A particle in a polyiamond of 35 triangles

·· ·· ·· ·· ·· ▲A ·· ·· ·· ·· ··
·· ·· ▲B ▼C ▲D ▼E ▲F ▼G ·· ·· ··
▼H ▲I ▼J ▲K ▼L ▲M ▼N ▲O ·· ·· ··
▲P ▼Q ▲R ▼S ▲T ▼U ▲V ▼W ▲X ▼Y ▲Z
▼a ▲b ▼c ·· ▼d ▲e ▼f ·· ▼g ▲h ··
·· ▼i ·· ·· ·· ·· ·· ·· ·· ·· ··

These equilateral triangles of side 1 are joined along their common edges. Bound the lowest eigenvalue λ₁ of the continuum −∇² with hard walls. How much must be known about the higher levels?

Bounds are rounded outwards (lower ones down, upper ones up), and the tabulated levels μ are rounded down and Ritz values up. Gaps come from the printed bounds.

The area is 35√3/4, so Faber–Krahn gives λ₁ ≥ 1.198. Along the three lattice directions, chord lengths ℓ are at most (6, 5, 4) in S; (6, 4, 4) in T and U; (5, 4, 4) in K, L and N. Each chord costs at least π²/ℓ², |∇ψ|² is 2/3 of the three squared derivatives' sum, and no triangle, listed or not, has a smaller Σ1/ℓ² than the first, so λ₁ ≥ (2π²/3)(1/36 + 1/25 + 1/16) ≥ 0.8571.

Crouzeix–Raviart functions are linear on each triangle and match only at edge midpoints. Their lowest level μ obeys μu = 16u − 4s, where s sums u over the other edges of an edge's two triangles. By Collatz–Wielandt, the largest s/u for any positive u on the 41 inner edges bounds μ from below:

edge | u | s | s/u ≤
AE | 29 | 57 + 48 = 105 | 3.621
BC | 26 | 45 + 46 = 91 | 3.500
BJ | 45 | 26 + 55 + 80 = 161 | 3.578
CD | 46 | 26 + 57 + 82 = 165 | 3.587
DE | 57 | 29 + 46 + 82 + 48 = 205 | 3.597
DL | 82 | 46 + 57 + 97 + 97 = 297 | 3.622
EF | 48 | 29 + 57 + 29 + 57 = 172 | 3.584
FG | 29 | 48 + 57 = 105 | 3.621
FN | 57 | 48 + 29 + 81 + 48 = 206 | 3.615
HI | 28 | 55 + 46 = 101 | 3.608
IJ | 55 | 45 + 28 + 46 + 80 = 199 | 3.619
IQ | 46 | 28 + 55 + 31 + 53 = 167 | 3.631
JK | 80 | 45 + 55 + 97 + 92 = 289 | 3.613
KL | 97 | 82 + 80 + 92 + 97 = 351 | 3.619
KS | 92 | 80 + 97 + 74 + 83 = 334 | 3.631
LM | 97 | 82 + 97 + 81 + 92 = 352 | 3.629
MN | 81 | 57 + 97 + 92 + 48 = 294 | 3.630
MU | 92 | 97 + 81 + 83 + 73 = 334 | 3.631
NO | 48 | 57 + 81 + 36 = 174 | 3.625
OW | 36 | 48 + 50 + 32 = 130 | 3.612
PQ | 31 | 46 + 12 + 53 = 111 | 3.581
Pa | 12 | 31 + 10 = 41 | 3.417
QR | 53 | 46 + 31 + 74 + 40 = 191 | 3.604
RS | 74 | 92 + 53 + 40 + 83 = 268 | 3.622
Rc | 40 | 53 + 74 + 16 = 143 | 3.575
ST | 83 | 92 + 74 + 83 + 51 = 300 | 3.615
TU | 83 | 92 + 83 + 51 + 73 = 299 | 3.603
Td | 51 | 83 + 83 + 19 = 185 | 3.628
UV | 73 | 92 + 83 + 50 + 39 = 264 | 3.617
VW | 50 | 36 + 73 + 39 + 32 = 180 | 3.600
Vf | 39 | 73 + 50 + 16 = 139 | 3.565
WX | 32 | 36 + 50 + 14 + 14 = 114 | 3.563
XY | 14 | 32 + 14 + 4 = 50 | 3.572
Xg | 14 | 32 + 14 + 4 = 50 | 3.572
YZ | 4 | 14 | 3.500
ab | 10 | 12 + 16 + 8 = 36 | 3.600
bc | 16 | 40 + 10 + 8 = 58 | 3.625
bi | 8 | 10 + 16 = 26 | 3.250
de | 19 | 51 + 16 = 67 | 3.527
ef | 16 | 39 + 19 = 58 | 3.625
gh | 4 | 14 | 3.500

So μ ≥ 16 − 4×167/46 = 34/23, from IQ, KS and MU. Liu's bound 1/λ₁ ≤ 1/μ + (0.1893h)² allows for what such functions miss on triangles of side h. With h = 1 it gives λ₁ ≥ 1.403. From above, take a continuous piecewise linear ψ with these values on the lattice with h = 1/2, where dots lie on the wall:

                         ·
                       ·   ·
             ·   ·   ·   3   ·   ·   ·
           ·   6   9  10   8   3   ·
 ·   ·   ·   8  14  16  15  10   ·
   ·   3   9  15  19  20  16   9   ·
     ·   7  13  17  20  19  14   6   ·   ·   ·
   ·   4   8  11  14  16  14   8   3   1   0   ·
 ·   2   4   5   ·   8  10   7   ·   1   ·   ·   ·
   ·   2   2   ·   ·   4   4   ·   ·   0   ·
     ·   1   ·       ·   ·   ·       ·   ·   ·
       ·   ·
         ·

With Σψ² = 5276 and Σψψ′ = 13949 over neighbouring pairs, λ₁ ≤ 32(15828 − 13949)/(15828 + 13949) ≤ 2.020. On finer meshes, the same two methods give:

h | edges | μ | lower | upper | gap/upper | time
1/2 | 187 | 1.7284 | 1.702 | 2.011 | 15% | 10 ms
1/4 | 794 | 1.8005 | 1.793 | 1.904 | 5.8% | 30 ms
1/8 | 3268 | 1.828 | 1.826 | 1.868 | 2.2% | 60 ms
1/16 | 13256 | 1.839 | 1.838 | 1.855 | 0.92% | 0.7 s (also bounding λ₂ to λ₅)

The finest mesh also proves λ₂ ≥ ρ = 3.77. For a normalized trial state u of energy Λ < ρ and a field σ with div σ = −Λu, let η² = ∫|σ − ∇u|². Lehmann–Goerisch gives 1/λ₁ ≤ 1/Λ + ρη²/(Λ²(ρ − Λ)).

degree | triangles | η² | lower | upper Λ | gap/upper | time
2 | 140 | 0.029 | 1.811 | 1.8675 | 3.0% | 20 ms
4 | 140 | 0.0070 | 1.837 | 1.8513 | 0.77% | 30 ms
2 | 320, graded | 0.0041 | 1.8424 | 1.8505 | 0.44% | 20 ms
4 | 500, graded | 3.4×10⁻⁵ | 1.846780 | 1.846847 | 0.0036% | 80 ms

Keep degree 4 without grading, whose lowest Ritz values are 1.8513, 3.798, 4.777 and 6.202. With n states, ρ must bound level n + 1 and exceed the n-th of these.

n | source of ρ | ρ | λ₁ ≥ | gap/1.8513
1 | two equal discs (Krahn–Szegő) | 2.39 | 1.820 | 1.7%
1 | h = 1/2 | 3.44 | 1.836 | 0.83%
1 | h = 1/4 | 3.67 | 1.837 | 0.77%
1 | h = 1/16 | 3.77 | 1.837 | 0.77%
2 | h = 1/16 | 4.74 | 1.839 | 0.66%
4 | h = 1/16 | 7.57 | 1.8419 | 0.51%